# Bounds from the two-particle reduced Hamiltonian: one C–N σ and one π bond and one lone pair of the molecule N#COC#N

The molecule C₂N₂O (SMILES N#COC#N, with its heavy atoms numbered from the left). Bond lengths in Å: C4–N5 1.14. We keep 6 electrons in 5 localized RHF/6-31G orbitals, and freeze the other 28. Filled in the mean field: 1 = σ(C4–N5), 2 = sp(N5), 3 = π(C4–N5). Empty: 4 = π*(C4–N5), 5 = σ*(C4–N5).

H = Σ h_pq E_pq + ½ Σ (pq|rs) (E_pq E_rs − δ_qr E_ps), where E_pq = a†_p↑ a_q↑ + a†_p↓ a_q↓. It is defined by these rounded integrals, in units of 5 millihartree, with h_pq = h_qp and (pq|rs) = (qp|rs) = (rs|pq). Any others are zero.
h11 = −853, h22 = −674, h33 = −630, h44 = −540, h55 = −487, h12 = −26, h15 = 69, h25 = 16, h34 = 76
(11|11) = 170, (11|22) = 101, (11|33) = 120, (11|44) = 116, (11|55) = 153, (22|22) = 153, (22|33) = 99, (22|44) = 99, (22|55) = 108, (33|33) = 107, (33|44) = 106, (33|55) = 116, (44|44) = 110, (44|55) = 117, (55|55) = 150
(12|12) = 3, (13|13) = 17, (14|14) = 6, (15|15) = 31, (23|23) = 9, (24|24) = 11, (25|25) = 7, (34|34) = 31, (35|35) = 7, (45|45) = 10
(11|12) = −7, (11|15) = −9, (11|25) = −12, (11|34) = −5, (22|12) = 5, (22|15) = −23, (22|25) = 11, (22|34) = −34, (33|15) = −6, (33|25) = −6, (33|34) = −7, (44|12) = −1, (44|15) = −3, (44|25) = −6, (44|34) = −3, (55|12) = −5, (55|15) = −11, (55|25) = −8, (55|34) = −7
(12|15) = −6, (12|25) = 1, (12|34) = −7, (13|23) = 5, (13|24) = −8, (13|45) = 12, (14|23) = −4, (14|24) = 2, (14|35) = 6, (15|25) = −5, (15|34) = 24, (23|24) = −10, (23|35) = −3, (23|45) = 3, (24|35) = 1, (24|45) = −5, (25|34) = −6

Proved bounds are rounded outwards, and the gaps between them come from the printed numbers. Means, estimates and other approximate numbers below are rounded one at a time, so a list of them can miss its exact total in the last digit, and one that shows as zero may just be small. The bounds and gains that are used to compare choices come from unrounded coefficients, so a proof with rounded ones can differ from them. Choices that are combined are tuned again together, so their gains do not simply add.

The aim is to bound the lowest energy E of 6 electrons from below, with a proof that diagonalizes only a two-particle matrix.

## A trial state

H is small enough to diagonalize numerically, so we use the ground state and its energy to choose a short trial state, allowing up to nine configurations and 36 determinants in all. For an upper bound, mix these configurations, where |↑2↓↑↓⟩ means a†_1↑ a†_2↑ a†_2↓ a†_3↓ a†_4↑ a†_5↓ acting on the vacuum, and so on:
φ1 = |22200⟩
φ2 = |22020⟩
φ3 = |↑2↑↓↓⟩ − 2|↑2↓↑↓⟩ + |↑2↓↓↑⟩ + |↓2↑↑↓⟩ − 2|↓2↑↓↑⟩ + |↓2↓↑↑⟩
φ4 = |02202⟩
φ5 = |2↑↑↓↓⟩ − |2↑↓↑↓⟩ − |2↓↑↓↑⟩ + |2↓↓↑↑⟩
φ6 = |20220⟩
φ7 = |02022⟩
The determinant |22200⟩ has the energy −2·853 − 2·674 − 2·630 + 170 + 153 + 107 + 4·101 + 4·120 + 4·99 − 2·3 − 2·17 − 2·9 = −2662. By the Slater–Condon rules, the lower triangle of ⟨φi|H + 2662|φj⟩ is
φ1: 0
φ2: 31, 185
φ3: 144, 72, 6006
φ4: 31, 0, 72, 736
φ5: −26, −30, 174, 0, 1530
φ6: 11, 9, 0, 0, −8, 263
φ7: 0, 31, 144, 31, 0, 0, 913
Take ψ = 100 φ1 − 15 φ2 − 2 φ3 − 4 φ4 + 2 φ5 − 3 φ6 + φ7. Then ⟨ψ|H + 2662|ψ⟩ = −100543 and ⟨ψ|ψ⟩ = 10315, so E ≤ −2662 − 100543/10315 ≤ −2671.74.

## Putting every pair in the lowest pair state

Each of N particles belongs to N − 1 pairs, so H is the sum over all pairs of M/(N − 1), where M = h(1) + h(2) + (N − 1) v(1, 2) is Coleman's reduced Hamiltonian for two particles, and v is the repulsion. If M's lowest eigenvalue is m, then M − m is a sum of projectors on pair states, each of which contributes the square of an operator that removes a pair. There are N(N − 1)/2 pairs, so E ≥ N m/2.

Write s12 for the singlet pair state of orbitals 1 and 2, t12 for their triplets, and so on. The diagonal of M is 2 h_pp + (N − 1)(pp|pp) for s_pp, and h_pp + h_qq + (N − 1)((pp|qq) ± (pq|pq)) for s_pq and t_pq. All eigenvalues below include the off-diagonal elements too, and were bounded in exact arithmetic.

With N = 6 electrons, the diagonal is
s11 −856, s12 −1007, s13 −798, s14 −783, s15 −420, s22 −583, s23 −764, s24 −664, s25 −586, s33 −725, s34 −485, s35 −502, s44 −530, s45 −392, s55 −224
t12 −1037, t13 −968, t14 −843, t15 −730, t23 −854, t24 −774, t25 −656, t34 −795, t35 −572, t45 −492
Its lowest singlet and triplet eigenvalues are at least −1076.59 and −1045.7, so E ≥ −3·1076.59 = −3229.77.

The same can be done with the 4 holes. The completely filled state has the energy −1402. Holes repel each other as electrons do, and their one-particle matrix is minus the Fock matrix of that state, h′_pq = −h_pq − Σ_r (2 (pq|rr) − (pr|rq)):
h′11 = −240, h′22 = −263, h′33 = −295, h′44 = −388, h′55 = −596, h′12 = 42, h′15 = 16, h′25 = 15, h′34 = 16

With N = 4 holes, the diagonal is
s11 30, s12 −191, s13 −124, s14 −262, s15 −284, s22 −67, s23 −234, s24 −321, s25 −514, s33 −269, s34 −272, s35 −522, s44 −446, s45 −603, s55 −742
t12 −209, t13 −226, t14 −298, t15 −470, t23 −288, t24 −387, t25 −556, t34 −458, t35 −564, t45 −663
Its lowest singlet and triplet eigenvalues are at least −759.2 and −671.68, so E ≥ −1402 − 2·759.2 = −2920.4.

Holes do better, so go on with holes. The bound is still about 248.7 below the upper bound.

## Limits on how the pairs can be distributed

From now on let s12 and t12 also stand for the mean numbers of hole pairs in those states, and n1 for the mean number of holes in orbital 1. Counting pairs gives 3 n1 = 2 s11 + Σ_q (s1q + t1q), over q ≠ 1. The bound lets all 6 pairs sit in one state, which fermions can't do. None of these quantities can be negative:
- 3 − Σ s, summed over all singlet states, which is half the excess of the total spin squared over its least value.
- 1 − n_p + s_pp, 2 − n_p − n_q + 2 s_pq and 6 − 3 n_p − 3 n_q + 2 t_pq, from squaring the operators that add a pair of holes (the D condition).
- n_p − 2 s_pp, n_p + s_pq − t_pq and 3 n_p − 3 s_pq − t_pq, from squaring the operators that flip a spin in p, or move a particle from p to q without or with a spin matrix (the G condition).
Subtracting any positive multiples of them from H only lowers it, and changes only the diagonal of M and a constant. Subtracting x s_pq or x t_pq lowers that element by 3x, and subtracting x n_p lowers each element by x for each of its particles in p.

Optimizing all 71 quantities together shows that they could raise the bound to about −2707.36 (computed, not proved), and we look for a short proof that comes close to that. We add a few quantities at a time, and stop when the rest would close little of the gap to the upper bound.

## Round 1

The bound so far would be reached by about these numbers of pairs, after sharing out any under 0.1 among the rest:
s55 = 6
They imply n ≈ (0.00, 0.00, 0.00, 0.00, 4.00), against (0.01, 0.00, 0.05, 1.95, 1.99) in ψ. That puts more than two holes in orbital 5. By itself a quantity can help only if it is negative for these numbers, and it can be used most heavily if it is nearly zero in ψ. Each table has a selection of the quantities not yet subtracted. Of those that are clearly negative, it has up to seven that are most negative compared with their effect on M, and any with Σ s. Of those that are clearly positive, it has the one that is smallest in ψ. The last column is what each quantity would add alone, with the best multiples (computed, not proved).

| quantity | for these numbers | in ψ | gain |
| --- | --- | --- | --- |
| 3 − Σ s | −3.00 | 0.00 | 87.5 |
| 1 − n5 + s55 | 3.00 | 0.00 | 0.0 |
| n5 − 2 s55 | −8.00 | 0.01 | 139.5 |
| 2 − n1 − n5 + 2 s15 | −2.00 | 0.01 | 117.7 |
| 6 − 3 n1 − 3 n5 + 2 t15 | −6.00 | 0.01 | 174.1 |
| 6 − 3 n2 − 3 n5 + 2 t25 | −6.00 | 0.02 | 171.4 |
| 6 − 3 n3 − 3 n5 + 2 t35 | −6.00 | 0.02 | 170.9 |
| 6 − 3 n4 − 3 n5 + 2 t45 | −6.00 | 0.01 | 85.5 |

Optimizing these together, and leaving out those that add little, leads us to subtract
21(1 − n5 + s55) + 48.1(6 − 3 n1 − 3 n5 + 2 t15)

This leaves the constant 309.6 to pay, and the diagonal of M becomes
s11 318.6, s12 −46.7, s13 20.3, s14 −117.7, s15 25.6, s22 −67, s23 −234, s24 −321, s25 −348.7, s33 −269, s34 −272, s35 −356.7, s44 −446, s45 −437.7, s55 −474.4
t12 −64.7, t13 −81.7, t14 −153.7, t15 −449, t23 −288, t24 −387, t25 −390.7, t34 −458, t35 −398.7, t45 −497.7
Its lowest singlet and triplet eigenvalues are at least −507.89 and −507.9, so E ≥ −1402 − 2·507.9 − 309.6 = −2727.4.

## Round 2

The bound so far would be reached by about these numbers of pairs, after sharing out any under 0.1 among the rest:
s44 = 0.88, s55 = 1, t45 = 4.12
They imply n ≈ (0.00, 0.00, 0.00, 1.96, 2.04).

| quantity | for these numbers | in ψ | gain |
| --- | --- | --- | --- |
| 3 − Σ s | 1.12 | 0.00 | 0.0 |
| 1 − n4 + s44 | −0.08 | 0.02 | 0.8 |
| 6 − 3 n2 − 3 n5 + 2 t25 | −0.12 | 0.02 | 0.0 |
| 6 − 3 n3 − 3 n5 + 2 t35 | −0.12 | 0.02 | 2.3 |
| 2 − n4 − n5 + 2 s45 | −2.00 | 0.01 | 14.5 |
| n4 + s45 − t45 | −2.16 | 0.01 | 16.6 |
| n5 + s45 − t45 | −2.08 | 0.05 | 15.8 |

Optimizing these together with the ones subtracted earlier, and leaving out those that add little, leads us to subtract, in all,
6.6(1 − n4 + s44) + 25.3(6 − 3 n1 − 3 n5 + 2 t15) + 17.9(6 − 3 n3 − 3 n5 + 2 t35) + 8.2(n4 + s45 − t45)

This leaves the constant 265.8 to pay, and the diagonal of M becomes
s11 181.8, s12 −115.1, s13 5.6, s14 −187.7, s15 −78.5, s22 −67, s23 −180.3, s24 −322.6, s25 −384.4, s33 −161.6, s34 −219.9, s35 −338.7, s44 −469, s45 −499.6, s55 −482.8
t12 −133.1, t13 −96.4, t14 −223.7, t15 −416.3, t23 −234.3, t24 −388.6, t25 −426.4, t34 −405.9, t35 −488.1, t45 −510.4
Its lowest singlet and triplet eigenvalues are at least −520.53 and −520.53, so E ≥ −1402 − 2·520.53 − 265.8 = −2708.86.

## Where the slack is

As we saw, all the quantities together give about −2707.36. They only change the diagonal of M. The full D, Q and G conditions, whose squares also mix different orbitals, would give about −2672.53 with the same limit on the spin (both computed, not proved).

The lower bound is at most 37.12 below the upper bound. Evaluating each nonnegative part in ψ shows where that slack lies.

| part | slack |
| --- | --- |
| 6.6(1 − n4 + s44) | 0.15 |
| 25.3(6 − 3 n1 − 3 n5 + 2 t15) | 0.18 |
| 17.9(6 − 3 n3 − 3 n5 + 2 t35) | 0.37 |
| 8.2(n4 + s45 − t45) | 0.09 |
| the pairs above the lowest eigenvalue of M | 36.32 |
| rounding of the total and of the rows above | 0.01 |

## Result

So −2708.86 ≤ E ≤ −2671.74 is proved for this Hamiltonian. The window is 37.12 wide (about 186 millihartree). Diagonalizing in floating point gives E ≈ −2672.17, which isn't part of the proof.